Ground-space overlaps and the gap of a qutrit chain with a matrix-product ground state

On an infinite chain with the states |0⟩, |1⟩, |2⟩, Ω has amplitudes ⋯A(s₁)A(s₂)⋯, where
A(0) = [[1,−3], [−3,2]]
A(1) = [[1,2], [1,3]]
A(2) = [[3,−1], [1,1]]
In H = Σhᵢ, each h projects 2 adjacent sites on the kernel of their density matrix in Ω. Bound the bulk gap Δ.

All bounds are rounded outwards (lower ones down, upper ones up). Percentages come from the printed bounds.

The entries of A(s₁)A(s₂) give the 2-site states that occur in Ω:
(1,1): 10|00⟩ − 2|01⟩ − 5|10⟩ + 3|11⟩ + 5|12⟩ + 6|20⟩ + 2|21⟩ + 8|22⟩
(1,2): −9|00⟩ − 7|01⟩ − 4|02⟩ + |10⟩ + 8|11⟩ + |12⟩ − 11|20⟩ + 3|21⟩ − 4|22⟩
(2,1): −9|00⟩ − |01⟩ − 7|02⟩ − 8|10⟩ + 4|11⟩ + 6|12⟩ − 2|20⟩ + 2|21⟩ + 4|22⟩
(2,2): 13|00⟩ + 5|02⟩ + 3|10⟩ + 11|11⟩ + 2|12⟩ − |20⟩ + 5|21⟩
They span 4 of 9 dimensions. Products of length 2 span all 2×2 matrices and 3 sites have exactly 4 zero-energy states. So on any longer stretch those differ only by their end indices, and Ω is the infinite chain's only one.

Lower bounds. Let εₘ be the least nonzero level of m consecutive terms with open ends. Terms more than 1 apart commute, so their products are ≥ 0, and ‖h‖ ≤ 1. Squaring the block and adding its translates, as Knabe did, then gives Δ ≥ (mεₘ − 1)/(m − 1), which no length below makes positive. A semidefinite program also finds a γ for which H² − γH splits into positive m-term pieces and positive distant products, so Δ ≥ γ.
m | largest matrix | εₘ ≥ | unknowns in the program | γ | seconds
2 | 27 | 0.1544 | 15 | fails (≈ −0.024) | 0.01
3 | 81 | 0.0892 | 276 | 0.00692 | 0.2
4 | 243 | 0.0600 | 3003 | 0.0101 | 11
5 | 729 | 0.0450 | – | not run | 0.5

The transfer map E(X) = ΣA(s)XA(s)ᵀ is [[11,−4,−4,14], [1,8,10,−1], [1,10,8,−1], [11,−2,−2,14]] on X₁₁,X₁₂,X₂₁,X₂₂. From (x + 2)(x − 25)(x² − 18x + 4) = 0 its top eigenvalue is λ = 25, with left eigenvector L = [[73,−72], [−72,106]] and right R = diag(1, 1). The next in modulus is 17.77, so the correlation length is 2.93.

Inner products of n-site ground states are entries of Eⁿ:
E²: [[267,−144,−144,358], [18,162,158,−18], [18,158,162,−18], [271,−108,−108,354]]
E³: [[6587,−4376,−4376,9038], [320,2840,2848,−320], [320,2848,2840,−320], [6659,−3736,−3736,8966]]
They fix δ = ‖G_XY G_YZ − G_XYZ‖, where G projects on the zero-energy states of adjacent stretches X, Y, Z. Following Fannes, Nachtergaele and Werner, cover the chain by blocks XY of m terms, s = |X| = |Z| sites apart. Each is at least εₘ(1 − G), and those projectors add up to an operator with gap at least 1 − 2δ. Averaging over the s placements gives Δ ≥ (s/m)εₘ(1 − 2δ):
2+1+2 sites: δ ≤ 0.897, no bound
2+2+2 sites: δ ≤ 0.62, no bound
3+2+3 sites: δ ≤ 0.692, no bound
3+3+3 sites: δ ≤ 0.564, no bound
Longer blocks need no diagonalization, as H_XYZ ≥ (H_XY + H_YZ)/2 has at least (1 − δ)/2 times the gap of its parts. On 3+3+3 sites δ ≤ 0.564, so ε₈ ≥ 0.00981. On 4+5+4 sites δ ≤ 0.367, so ε₁₂ ≥ 0.00310. Then 7+6+7 sites have δ ≤ 0.223, so Δ ≥ (7/12)·0.00310·0.554 ≥ 0.00100.
Nachtergaele's martingale method instead sorts an excitation by the leftmost site Z at which it leaves the ground space. If YZ has n sites and m terms, X is infinite and δ√n < 1, then Δ ≥ εₘ(1 − δ√n)²/m:
∞+2+1 sites: δ ≤ 0.56, δ√3 ≤ 0.97, Δ ≥ 0.1544·0.03²/2 ≥ 0.0000694
∞+3+1 sites: δ ≤ 0.407, δ√4 ≤ 0.814, Δ ≥ 0.0892·0.186²/3 ≥ 0.00102
∞+4+1 sites: δ ≤ 0.305, δ√5 ≤ 0.683, Δ ≥ 0.0600·0.317²/4 ≥ 0.00150
∞+5+1 sites: δ ≤ 0.231, δ√6 ≤ 0.566, Δ ≥ 0.0450·0.434²/5 ≥ 0.00169

One site has density matrix [[3404,457,1268], [457,417,281], [1268,281,654]]/4475. A single mode Σₓe^(ikx)(Oₓ − ⟨O⟩)Ω is orthogonal to Ω, so Δ is at most its energy f/S, where f and S are the Fourier sums over all x of ⟨O₀†HOₓ⟩ and of the connected Cₓ = ⟨O₀†Oₓ⟩. Cₓ and S come from unrounded values:
O | ⟨O⟩ | C₀, C₁, C₂ | f | k | S | Δ ≤
|0⟩⟨0| | 0.761 | 0.182, 0.0428, 0.0337 | 0.2186 + 0.005153 cos k | 0 | 0.5010 | 0.447
|0⟩⟨1| | 0.102 | 0.0828, −0.000892, 0.00472 | 0.072336 − 0.0070667 cos k | 0 | 0.10195 | 0.641
|0⟩⟨2| | 0.283 | 0.0659, 0.0168, 0.0122 | 0.0638 + 0.00553 cos k | 0 | 0.184 | 0.377
|1⟩⟨0| | 0.102 | 0.750, −0.000892, 0.00472 | 0.721 + 0.00140 cos k | 0 | 0.769 | 0.940
|1⟩⟨1| | 0.0932 | 0.0845, 0.0400, 0.0249 | 0.0459 + 0.00911 cos k | 0 | 0.336 | 0.164
|1⟩⟨2| | 0.0628 | 0.142, 0.00415, 0.00215 | 0.1442 + 0.001179 cos k | 0 | 0.1649 | 0.882
|2⟩⟨0| | 0.283 | 0.680, 0.0168, 0.0122 | 1.04 + 0.00459 cos k | 0 | 0.798 | 1.31
|2⟩⟨1| | 0.0628 | 0.0892, 0.00415, 0.00215 | 0.1436 − 0.008277 cos k | 0 | 0.1120 | 1.21
|2⟩⟨2| | 0.146 | 0.125, 0.00481, 6.84×10⁻⁶ | 0.190 + 0.0104 cos k | 0 | 0.134 | 1.50
Optimizing a plane wave of one tensor that replaces the A's on 1, 2, 3, 4, 5 sites (8, 24, 72, 216, 648 parameters, 2 s) gives Δ ≤ 0.0316, 0.0306, 0.0300, 0.0295, 0.0292 at k = 0.

So 0.0101 ≤ Δ ≤ 0.0292, a width of 65% of the upper bound. Overlapping blocks reach 3.4% of the upper bound, and the martingale method 5.8%.